A spin-8 Bose gas with collision energies 1, 4, 5, 1, 3, 3, 2, 0, 2: bounds for all particle numbers

N bosons of spin f = 8 share one spatial mode, so each has 17 states. With n_F the number of pairs of total spin F = 0, 2, 4, 6, 8, 10, 12, 14, 16,
H = n₀ + 4 n₂ + 5 n₄ + n₆ + 3 n₈ + 3 n₁₀ + 2 n₁₂ + 2 n₁₆.
Bound the ground-state energy E_N for every N, and the energy per pair e = lim 2E_N/N².

Bounds are rounded outwards (lower ones down, upper ones up), and the certificate's constant and x_F terms down. Gaps and percentages come from the printed numbers.

The energy per pair is linear in the fractions x_F of pairs with each F, and any condensate bounds it from above. In one Zeeman state the x_F are squared Clebsch–Gordan coefficients, and the energies are about 2 for |8⟩, 1.032 for |7⟩, 1.498 for |6⟩, 1.885 for |5⟩, 2.032 for |4⟩, 1.738 for |3⟩, 2.253 for |2⟩, 2.294 for |1⟩ and 2.138 for |0⟩. The lowest has x = (0, 0, 0, 0, 0, 0, 0, 15/31, 16/31) and the energy 32/31. Among all superpositions of two Zeeman states, the following have the two lowest interior minima. The state √p |8⟩ + √(1 − p) |5⟩ has at most 2 p² + 1.8850 (1 − p)² + (28/31) p(1 − p), which is at most 1.196 at p = 0.481. The state √p |8⟩ + √(1 − p) |4⟩ has at most 2 p² + 2.0317 (1 − p)² + (284/279) p(1 − p), which is at most 1.263 at p = 0.505. A search over all 17 amplitudes finds nothing below the best of these, so e ≤ 1.033, with x ≈ (0, 0, 0, 0, 0, 0, 0, 0.484, 0.516).

For k = 1, …, 16, the rank-k multipole's square, N + 2 Σ R_k(F) n_F with the 6j symbol R_k(F) = 17{8 8 F; 8 8 k}, isn't negative. So G_k = Σ R_k(F) x_F ≥ −1/(N − 1), which tends to 0. Minimizing over the x_F under such conditions bounds e from below. Start from e ≥ 0 at x₁₄ = 1, and each time impose the violated one that gains most. Only the closest runners-up are named.
1. G₃ = (−1596 x₀ − 1211 x₂ − 469 x₄ + 301 x₆ + 714 x₈ + 505 x₁₀ − 231 x₁₂ − 735 x₁₄ + 784 x₁₆)/1596 is −35/76 there. Imposing G₃ ≥ 0 gives e ≥ 0.709, at x₆ = 105/148 and x₁₄ = 43/148. In its place, G₄ (which was −0.29) would give 0.221 and G₂ (which was −0.18) would give 0.153.
2. G₄ = (8892 x₀ + 5421 x₂ − 217 x₄ − 3759 x₆ − 2466 x₈ + 1885 x₁₀ + 3081 x₁₂ − 2535 x₁₄ + 2704 x₁₆)/8892 is −0.383 there. Imposing G₄ ≥ 0 gives e ≥ 0.967, at x₁₄ = 16/31 and x₁₆ = 15/31. In its place, G₁₃ (which was −0.14) would give 0.966, G₁₂ (which was −0.15) would give 0.962 and G₉ (which was −0.11) would give 0.858.
All 16 now hold. As Σ x_F = 1,
x₀ + 4 x₂ + 5 x₄ + x₆ + 3 x₈ + 3 x₁₀ + 2 x₁₂ + 2 x₁₆ ≥ 0.9675 + 1.684 G₃ + 0.6748 G₄ + 1.0417 x₀ + 3.8988 x₂ + 4.5438 x₄ + 1.4662 x₈ + 1.3566 x₁₀ + 1.0424 x₁₂,
so for every N, 0.9675 N(N − 1) − 2.3588 N ≤ 2E_N ≤ (32/31) N(N − 1). This certificate is rounded.

Unrounded, the best condensate has, for k ≤ 8, G₁ ≈ 0.68, G₂ ≈ 0.27, G₃ ≈ 0.031, G₄ ≈ 0.019, G₅ ≈ 0.13, G₆ ≈ 0.21, G₇ ≈ 0.21, G₈ ≈ 0.15. With its energy rounded up to 1.033, the excess of 0.0655 over 0.9675 comes from the certificate's terms (multiplier times value in the unrounded state), led by 1.684·0.0307 for G₃ (79%) and 0.6748·0.0190 for G₄ (20%). The other 1% is rounding.

Any q of the bosons have at least the q-particle ground energy, so that energy per pair also bounds e. It can be taken for the plain H, or after subtracting the best multiples of the G_k.
q | levels | e ≥, plain | e ≥, with G_k | gap | time
2 | 9 | 0.000 | 0.967 | 6.7% | 2 ms
3 | 41 | 0.516 | 0.967 | 6.7% | 50 ms
4 | 177 | 0.688 | 0.967 | 6.7% | 90 ms
Gaps are shares of 103/51 − 1.033, the gain over the mean pair energy. So 0.967 ≤ e ≤ 1.033. With the energy capped at that upper bound, the linear program proves that the optimal condensate has x₀ ≤ 0.007 and a spin per boson, √(72 G₁), of 6.48 to 7.01.

At finite N, the bounds on E_N are:
N | ≥ (same certificate) | ≥ (linear program at this N) | ≤ (diagonalization) | ≤ (condensate)
4 | 1.0 | 1.1 | 4.2 | 6.2
5 | 3.7 | 3.7 | 7.8 | 10.4
6 | 7.4 | 7.4 | 12.4 | 15.5
8 | 17.6 | 17.6 | 24.8 | 29.0